A strict-correlation bound on the ground state of three electrons hopping on 9 sites of a face-centred cubic lattice

A finite lattice model has three spin-polarized electrons, at most one per site. With coordinates in units of 1/√2, the sites are A (1,1,0), B (0,2,0), C (1,0,1), D (0,1,1), E (2,1,1), F (1,2,1), G (0,0,2), H (1,1,2), J (0,2,2). The Coulomb pair energy 120/r is rounded to w = 120, 85, 69, 60 at squared distances r² = 1, 2, 3, 4. A uniform field, adding 6 per unit of the first coordinate, gives the rounded site energies v = A 6, B 0, C 6, D 0, E 12, F 6, G 0, H 6, J 0. With n_i counting the particles on site i, the Hamiltonian is Ĥ = T + Σ v_i n_i + W, where W is the total repulsion and T hops with amplitude −t = −20 along the bonds AB, AC, AD, AE, AF, BD, BF, CD, CE, CG, CH, DF, DG, DH, DJ, EF, EH, FH, FJ, GH, HJ. E₀ is its lowest eigenvalue.

Bounds are rounded outwards (lower ones down, upper ones up). Gaps come from the printed numbers.

The pair energies are
    B   C   D   E   F   G   H   J
A 120 120 120 120 120  69  85  69
B      69 120  69 120  60  69  85
C         120 120  85 120 120  69
D              85 120 120 120 120
E                 120  69 120  69
F                      69 120 120
G                         120  85
H                             120

Upper bounds. Without hopping, the best configuration (list of occupied sites) is BEG, with repulsion 69 + 60 + 69 = 198 and site energy 12, so E₀ ≤ 210. A trial vector from diagonalizing 84 states gives E₀ ≤ 130.24, with ⟨n⟩ = A 0.31, B 0.54, C 0.31, D 0.09, E 0.11, F 0.18, G 0.54, H 0.18, J 0.73 (rounding makes them total 2.99). Gaps are relative to the 79.76 that hopping gains.

Lower bounds. For any potential u, Ĥ = (T + Σ (v_i + u_i) n_i) + (W − Σ u_i n_i). The first part describes free fermions, and is at least the sum of its lowest filled levels, which are rounded down here. The second is classical, and is at least its minimum over the 84 configurations.
1. Take u = 0. The filled levels sum to −95.37 − 25.45 − 16.01 = −136.83. The classical minimum is 198, at BEG. So E₀ ≥ 61.17 (gap 87%).
2. Take u = −v, which leaves bare hopping. The filled levels sum to −99.54 − 28.29 − 20.00 = −147.83. The classical minimum is 198 + 12 = 210, at BEG. So E₀ ≥ 62.17 (gap 85%).
3. Take the mean field of the trial occupations, Σ_{j≠i} w_ij ⟨n_j⟩, rounded and shifted: u = (55, 9, 55, 148, 54, 103, 9, 103, 0). The filled levels sum to −34.16 − 1.41 − 0.85 = −36.42. The classical minimum is 360 − 354 = 6, at DFH. So E₀ ≥ −30.42 (gap 201%).
4. Maximize over u, which is Kohn–Sham theory with the strictly correlated functional, and round: u = (17, 0, 17, 61, 6, 49, 0, 49, 14). The filled levels sum to −66.78 − 15.46 + 1.28 = −80.96. The classical minimum is 258 − 66 = 192, at AFG (tied with AGJ, BCH, BCJ and BEG). So E₀ ≥ 111.04 (gap 24%).

Before u is rounded, mixtures of the free ground states and of the classical minima share one density, A 0.33, B 0.51, C 0.33, D 0.16, E 0.34, F 0.16, G 0.51, H 0.16, J 0.51 (uncertified; rounding makes them total 3.01). The determinant of the filled levels is itself a trial state, with energy at most 137.0. The gap of 19.20 has two sources: the trial vector lies 3.28 above step 4's sum of levels and 15.92 above its classical minimum. Eight of the vector's likeliest configurations are
configuration | repulsion W | Σu | W − Σu above its minimum | probability
BGJ | 60 + 85 + 85 = 230 | 14 | 24 | 0.142
AGJ | 69 + 69 + 85 = 223 | 31 | 0 | 0.135
BCJ | 69 + 85 + 69 = 223 | 31 | 0 | 0.135
ACJ | 120 + 69 + 69 = 258 | 48 | 18 | 0.048
BFG | 120 + 60 + 69 = 249 | 49 | 8 | 0.039
BGH | 60 + 69 + 120 = 249 | 49 | 8 | 0.039
BHJ | 69 + 85 + 120 = 274 | 63 | 19 | 0.035
FGJ | 69 + 120 + 85 = 274 | 63 | 19 | 0.035

Changing the hopping, with u optimized anew and each gap relative to that hopping's gain:
t | E₀ ≥, with u = 0 | E₀ ≥, best u | E₀ ≤ | gap
2 | 189.4 | 208.38 | 209.25 | 116%
8 | 148.7 | 185.43 | 195.73 | 72%
20 | 61.1 | 111.04 | 130.24 | 24%
80 | −381.7 | −322.92 | −297.27 | 5.1%
200 | −1268.5 | −1207.13 | −1180.39 | 1.9%